Sturmian bounds for He₂H₆⁹⁺ as a piece of the face-centred cubic lattice

Nuclei 1–8, of charges 1, 1, 1, 2, 2, 1, 1, 1, are fixed at (0,0,0), (0,1,1), (1,0,1), (1,2,1), (2,1,1), (2,2,0), (2,3,1) and (3,2,1), in units of 0.8/√2. An electron in ℝ³, at distances r₁, …, r₈ from them, has H = −½Δ − 1/r₁ − 1/r₂ − 1/r₃ − 2/r₄ − 2/r₅ − 1/r₆ − 1/r₇ − 1/r₈ in atomic units. We enclose its ground energy E.

Bounds are rounded outwards (lower ones down, upper ones up), and the ratios Mv/v up for E's lower bound and down for its upper one. Gaps and percentages of −E come from the printed bounds.

The point group Cs makes the sites within {2,3}, {4,5} and {7,8} equivalent. The table gives the distances Rᵢⱼ, the potential of the other charges Zⱼ, and ⟨H⟩ (rounded up) in each nucleus's own 1s orbital. Distances, overlaps and matrices are shown rounded, but used unrounded.
site | to 1 | to 2 | to 3 | to 4 | to 5 | to 6 | to 7 | to 8 | Σ Zⱼ/Rᵢⱼ | 1s energy
1 | 0 | 0.8 | 0.8 | 1.39 | 1.39 | 1.6 | 2.12 | 2.12 | 6.96 | −6.00
2 | 0.8 | 0 | 0.8 | 0.8 | 1.13 | 1.39 | 1.6 | 1.79 | 8.67 | −6.74
4 | 1.39 | 0.8 | 1.13 | 0 | 0.8 | 0.8 | 0.8 | 1.13 | 8.74 | −10.0
6 | 1.6 | 1.39 | 1.39 | 0.8 | 0.8 | 0 | 0.8 | 0.8 | 9.57 | −7.06
7 | 2.12 | 1.6 | 1.79 | 0.8 | 1.13 | 0.8 | 0 | 0.8 | 8.42 | −6.58
Site 4 gives E ≤ −10.0, and merging all 10 units of charge gives E ≥ −50.

In the inner product of −½Δ + k²/2, k/rᵢ = Σₙ Pᵢₙ/n, where Pᵢₙ projects on the n² Sturmians of shell n about site i (hydrogen orbitals, all with exponent k). So H ≥ −k²/2 exactly when K = Σ ZᵢPᵢₙ/n is at most k (Birman–Schwinger). Past shell N, replacing 1/n by 1/(N+1) raises K and gives a lower bound on E, while replacing it by 0 gives an upper bound. As Σₙ Pᵢₙ = 1, either leaves a finite matrix.

For N = 1, K ≤ 5 + ½Σ ZᵢPᵢ₁, and that sum's nonzero eigenvalues are those of Mᵢⱼ = S(Rᵢⱼ)Zⱼ, with the overlap S(R) = (1+kR)e^(−kR). For a positive v, the top one lies between the least and greatest (Mv)ᵢ/vᵢ (Collatz–Wielandt). At k = 6.1, S(0.8) = 0.045, S(1.13) = 0.0080, S(1.39) = 0.0020, S(1.6) = 0.00062 and the rest are under 0.0005. Here are M, with its columns summed over equivalent sites, and a v:
M | 1 | 2,3 | 4,5 | 6 | 7,8 | v | Mv/v
1 | 1 | 0.089 | 0.008 | 0.001 | <0.001 | 1 | 1.107
2 | 0.045 | 1.045 | 0.105 | 0.002 | 0.001 | 1 | 1.303
4 | 0.002 | 0.053 | 2.089 | 0.045 | 0.053 | 2 | 2.166
6 | 0.001 | 0.004 | 0.179 | 1 | 0.089 | 1 | 1.452
7 | <0.001 | 0.001 | 0.105 | 0.045 | 1.045 | 1 | 1.301
So K ≤ 5 + 2.166/2 ≤ 6.1, and E ≥ −18.605.
For the upper bound, K ≥ Σ ZᵢPᵢ₁. At k = 3.15, S(0.8) = 0.283, S(1.13) = 0.129, S(1.39) = 0.068, S(1.6) = 0.039, S(1.79) = 0.024 and S(2.12) = 0.0098. Here are M, with its columns summed over equivalent sites, and a v:
M | 1 | 2,3 | 4,5 | 6 | 7,8 | v | Mv/v
1 | 1 | 0.566 | 0.273 | 0.039 | 0.020 | 1 | 4.551
2 | 0.283 | 1.283 | 0.825 | 0.068 | 0.063 | 3 | 3.181
4 | 0.068 | 0.413 | 2.566 | 0.283 | 0.413 | 6 | 3.179
6 | 0.039 | 0.136 | 1.133 | 1 | 0.566 | 4 | 3.236
7 | 0.010 | 0.063 | 0.825 | 0.283 | 1.283 | 3 | 3.376
So K reaches 3.179 ≥ 3.15, and E ≤ −4.96125.

More shells, with k tuned, give these bounds in interval arithmetic. Only functions invariant under Cs are needed, as the ground state is positive.
N | functions | tail 10/(N+1) | lower | upper | gap/(−E) | time
1 | 5 | 5 | −18.4 | −5.0 | 118% | 20 ms
2 | 23 | 10/3 | −12.7 | −8.0 | 41% | 20 ms
3 | 62 | 5/2 | −11.7 | −10.0 | 15% | 20 ms
4 | 130 | 2 | −11.45 | −10.93 | 4.6% | 40 ms
6 | 385 | 10/7 | −11.373 | −11.282 | 0.80% | 0.1 s
8 | 852 | 10/9 | −11.356 | −11.317 | 0.34% | 0.6 s
10 | 1595 | 10/11 | −11.349 | −11.328 | 0.19% | 2.2 s
From N = 6 to 10 the gap falls like N^−2.9. The upper bound passes site 4's −10.0 by N = 4. An uncertified Ritz calculation in 398 Gaussians gives −11.341.

A cut only misprices the weight beyond it. Here, uncertified, are the N = 10 trial state's weights ⟨Pᵢₙ⟩ in percent, the Gaussians' ⟨1/rᵢ⟩ = −∂E/∂Zᵢ, and the same derivative of the N = 2 lower bound.
site | n=1 | 2 | 3 | 4 | 5 | 6 | n>6 | ⟨1/rᵢ⟩ | at N=2
1 | 0.6 | 4.8 | 18.2 | 33.2 | 27.4 | 9.3 | 6.5 | 0.762 | 1.31
2 | 4.9 | 20.8 | 37.2 | 26.4 | 6.9 | 1.6 | 2.2 | 1.10 | 1.44
4 | 37.4 | 38.5 | 19.5 | 2.9 | 0.7 | 0.3 | 0.7 | 1.95 | 2.63
6 | 13.5 | 38.4 | 36.6 | 8.3 | 1.2 | 0.5 | 1.5 | 1.44 | 1.69
7 | 5.4 | 23.3 | 39.1 | 23.5 | 5.2 | 1.3 | 2.2 | 1.13 | 1.49
So ⟨−½Δ⟩ ≈ −11.34 + 0.762 + 2×1.10 + 4×1.95 + 1.44 + 2×1.13 ≈ 3.1. Cutting only some sites from 8 shells to 2 drops the lower bound from −11.36 to −11.67 for {1} (2.7% of −E), −11.64 for {2,3} (2.5%), −11.60 for {7,8} (2.1%), −11.45 for {4,5} (0.79%) and −11.41 for {6} (0.44%).

Changing the charge of {2,3}, at N = 8:
charge | E
0.25 | [−9.803, −9.770]
0.5 | [−10.302, −10.267]
0.75 | [−10.819, −10.782]
1 | [−11.356, −11.317]
1.25 | [−11.918, −11.878]
1.5 | [−12.513, −12.470]
E is concave in it, with slope −2⟨1/r₂⟩. So the chords from 1 to 0.5 and 1.5 prove 1.0 ≤ ⟨1/r₂⟩ ≤ 1.20.